Periodic minorants for the fluxonium potential 0.25φ² + 4 cos φ − 2 cos 2φ

A Josephson junction shunted by an inductor, at half a flux quantum, has H = 4n² + V in units of its charging energy, with V = 0.25φ² + 4 cos φ − 2 cos 2φ. Here n = −i d/dφ, and φ runs over the whole line. Bound the two lowest levels, E₀ and E₁.

Bounds, including those on π² and E₁ − E₀, are rounded outwards (lower ones down, upper ones up). Gaps come from the printed numbers.

Replacing the cosines by −6 leaves an oscillator of frequency 2, so E₀ ≥ −5.00 and E₁ ≥ −3.00. To do better, take a whole number M, put z = cos(φ/M), and keep the first J of the positive terms in φ² = M²[2(1 − z) + (1/3)(1 − z)² + (4/45)(1 − z)³ + …], for |φ| ≤ πM. Neumann cuts at ±πM only lower the levels, so in each parity the lesser of the inner level and the least V outside is a lower bound. With M = 3, V > 16.05 outside, as π² > 9.8, and J = 1 gives V ≥ −64z⁶ + 96z⁴ + 16z³ − 36z² − 16.5z + 6.5 inside. The inner problem's lowest even and odd states ψ have the sign of a factor G, so μₜ = ∫zᵗGψ dφ are moments of a positive measure (Handy and Bessis). Write (H − E)Gh(z) = GR, with primes for d/dz. Then ∫GRψ dφ = 0 is their recursion.
For E₀, with G = 1 and μ₀ = 1:
  R = ((4/9)z² − 4/9)h″ + (4/9)zh′ + (−64z⁶ + 96z⁴ + 16z³ − 36z² − 16.5z + 6.5 − E)h
  −64μₜ₊₆ + 96μₜ₊₄ + 16μₜ₊₃ − 36μₜ₊₂ − 16.5μₜ₊₁ + [(1/18)(8t² + 117) − E]μₜ − (4/9)t(t − 1)μₜ₋₂ = 0
  μ₆ = (13 − 2E − 33μ₁ − 72μ₂ + 32μ₃ + 192μ₄)/128
  μ₇ = (125μ₁ − 18Eμ₁ − 297μ₂ − 648μ₃ + 288μ₄ + 1728μ₅)/1152
  μ₈ = (319 − 54E − 891μ₁ − 1646μ₂ − 36Eμ₂ + 270μ₃ + 3888μ₄ + 576μ₅)/2304
At E = −0.4,
  h = −z⁸ + z⁷ + 3z⁶ − 2z⁵ − 2.6z⁴ + 0.5z³ + 0.9z² + 0.21z + 0.128
  h′ = −8z⁷ + 7z⁶ + 18z⁵ − 10z⁴ − 10.4z³ + 1.5z² + 1.8z + 0.21
  h″ = −56z⁶ + 42z⁵ + 90z⁴ − 40z³ − 31.2z² + 3z + 1.8
  R = 64z¹⁴ − 64z¹³ − 288z¹² + 208z¹¹ + 506.4z¹⁰ − 195.5z⁹ − (22457/45)z⁸ + (9931/225)z⁷ + (689393/2250)z⁶ + (2147/450)z⁵ − (456439/4500)z⁴ + (3224/1125)z³ + (40811/3000)z² − 1.903z + 0.0832
R is positive for −1 < z < 1, with minimum 7.6×10⁻⁴ at z ≈ 0.553. As h > 0 too, the local energy E + R/h exceeds E, and E₀ > −0.4 (Barta).
For E₁, with G = sin(φ/6) and μ₀ = 1:
  R = ((4/9)z² − 4/9)h″ + ((8/9)z + 4/9)h′ + (−64z⁶ + 96z⁴ + 16z³ − 36z² − 16.5z + 119/18 − E)h
  −64μₜ₊₆ + 96μₜ₊₄ + 16μₜ₊₃ − 36μₜ₊₂ − 16.5μₜ₊₁ + [(1/18)(8t² + 8t + 119) − E]μₜ + (4/9)tμₜ₋₁ − (4/9)t(t − 1)μₜ₋₂ = 0
  μ₆ = (119 − 18E − 297μ₁ − 648μ₂ + 288μ₃ + 1728μ₄)/1152
  μ₇ = (8 + 135μ₁ − 18Eμ₁ − 297μ₂ − 648μ₃ + 288μ₄ + 1728μ₅)/1152
  μ₈ = (325 − 54E − 859μ₁ − 1610μ₂ − 36Eμ₂ + 270μ₃ + 3888μ₄ + 576μ₅)/2304
At E = −0.2,
  h = z⁸ + 20z⁷ − 30z⁵ − 6z⁴ + 7z³ + 8.5z² + 2.7z + 1
  h′ = 8z⁷ + 140z⁶ − 150z⁴ − 24z³ + 21z² + 17z + 2.7
  h″ = 56z⁶ + 840z⁵ − 600z³ − 72z² + 42z + 17
  R = −64z¹⁴ − 1280z¹³ + 96z¹² + 3856z¹¹ + 668z¹⁰ − 4064.5z⁹ − (170207/90)z⁸ + (95434/45)z⁷ + (4837/3)z⁶ − (11032/15)z⁵ − (2659/6)z⁴ + (21521/180)z³ + (3721/90)z² − (6139/900)z + 41/90
R is positive for −1 < z < 1, with minimum 0.21 at z ≈ 0.0696. Also h > 0, so E₁ > −0.2.

The table has the best bounds found for other M and J too, each with an exactly checked h. Diagonalization guides the choice of M, E and the highest moment, and the times leave out the lower orders run first. The gap is from E₀'s lower bound to its best upper bound, which is given below, relative to E₁ − E₀ ≈ 0.152.

M | J | highest moment in either parity | E₀ ≥ | E₁ ≥ | gap | seconds
3 | 1 | 24 | 0.13 | 0.26 | 1.4 | 0.6
3 | 2 | 24 | 0.300 | 0.447 | 0.23 | 0.6
4 | 1 | 32 | 0.22 | 0.35 | 0.76 | 1
4 | 3 | 40 | 0.3336 | 0.4850 | 0.011 | 2
5 | 4 | 56 | 0.335180 | 0.486813 | 3.5×10⁻⁴ | 6
6 | 8 | 64 | 0.33523235 | 0.486873892 | 5.7×10⁻⁶ | 12

For M = 4 and J = 3 the potential is (−11520z⁸ + 23040z⁶ − 12960z⁴ − 16z³ + 1548z² − 528z + 526)/45. Moments up to z⁸, z¹², z¹⁶, z²⁰, z²⁴, z³² and z⁴⁰ give E₀ ≥ −3.7, −1.9, −0.29, 0.19, 0.313, 0.3334 and 0.3336.

From above, a Gaussian of variance v, and φ times it, have the energies
  1/v + 0.25v + 4 exp(−0.5v) − 2 exp(−2v)
  3/v + 0.75v + 4(1 − v) exp(−0.5v) − 2(1 − 4v) exp(−2v)

oscillator states of each parity | v | E₀ ≤ | E₁ ≤
1 | 4 | 1.80 | 2.14
4 | 1 | 0.370 | 0.498
12 | 0.6 | 0.3352387 | 0.4868779
45 | 0.8 | 0.33523321 | 0.486873910

So the best bounds put the transition energy E₁ − E₀ in [0.151640682, 0.151641560].